Two atoms in a one-dimensional trap with a point barrier

Atoms A and B of masses 4 and 1 move on a continuous line, each in a harmonic trap with ħ = ω = 1, at whose centre sits a fixed point barrier C. Pairs repel by gδ(x − x′), with g(AB) = 5, g(AC) = 5 and g(BC) = 1. E is the third level of odd parity.

Bounds are rounded outwards (lower ones down, upper ones up). Gaps come from the printed numbers.

In mass-scaled coordinates this is a plane oscillator, where a pair of reduced mass μ makes a δ line of strength γ = g√μ: 5√(4/5) = 4.4721 for AB, 5√4 = 10.000 for AC and 1√1 = 1.0000 for BC. Each ordering fills a wedge of angle φ, with cos²φ = (4/5) × 4/4² = 1/5 (63.435°) for BAC, cos²φ = (4/5) × 1/1² = 4/5 (26.565°) for ABC and φ = 90° for ACB. Free levels are 2, 2, 4, 4, 4, 4, 6, 6, …, and hard cores on all three pairs give 3 + 180°/90.000° in ACB, so 4 ≤ E ≤ 5.

Weinstein weakens each line by letting it act on only n Hermite modes. With G their free resolvent, each negative eigenvalue of 1/γ + G(ε) is a level lifted above ε. One mode for each line lifts this level by less than 0.01.

Rayleigh–Ritz with polynomials in each wedge's polar coordinates gives upper bounds. Gaps are relative to the shift from 4, about 0.389.
n | trial functions | lower | upper | gap | time
1 | hard cores | 4.00 | 5.00 | 257% | 0.12 s
2 | 18 | 4.38 | 4.65 | 69% | 0.14 s
4 | 60 | 4.38893 | 4.38956 | 0.16% | 0.18 s
8 | 126 | 4.389046 | 4.389068 | 0.0057% | 0.32 s
16 | 270 | 4.3890624 | 4.3890660 | 0.00093% | 0.78 s
32 | 432 | 4.38906522 | 4.38906591 | 0.00018% | 2.5 s
So 4.38906522 ≤ E ≤ 4.38906591. Eight modes give 4.254 without AB (whose trial ⟨V⟩ is 0.034), 4.050 without AC (whose trial ⟨V⟩ is 0.022) and 4.026 without BC (whose trial ⟨V⟩ is 0.271).

The same methods enclose the other low levels of this symmetry.
level | free | bounds (lower at n = 8) | all cores hard
lowest | 2 | [2.663216, 2.663282] | 1 + 180°/90.000° ≈ 3.000 in ACB
second | 2 | [3.542177, 3.542256] | 1 + 180°/63.435° ≈ 3.838 in BAC
fourth | 4 | [4.63074, 4.63094] | 1 + 360°/90.000° ≈ 5.000 in ACB
fifth | 4 | [5.47179, 5.47213] | 3 + 180°/63.435° ≈ 5.838 in BAC
sixth | 4 | [5.647799, 5.647822] | 1 + 360°/63.435° ≈ 6.675 in BAC

Scaling all couplings:
g(AB), g(AC), g(BC) | lower at n = 16 | upper
0.5, 0.5, 0.1 | 4.0376229 | 4.0376230
2.5, 2.5, 0.5 | 4.2003434 | 4.2003444
10, 10, 2 | 4.6183784 | 4.6183862
50, 50, 10 | 4.913248 | 4.913262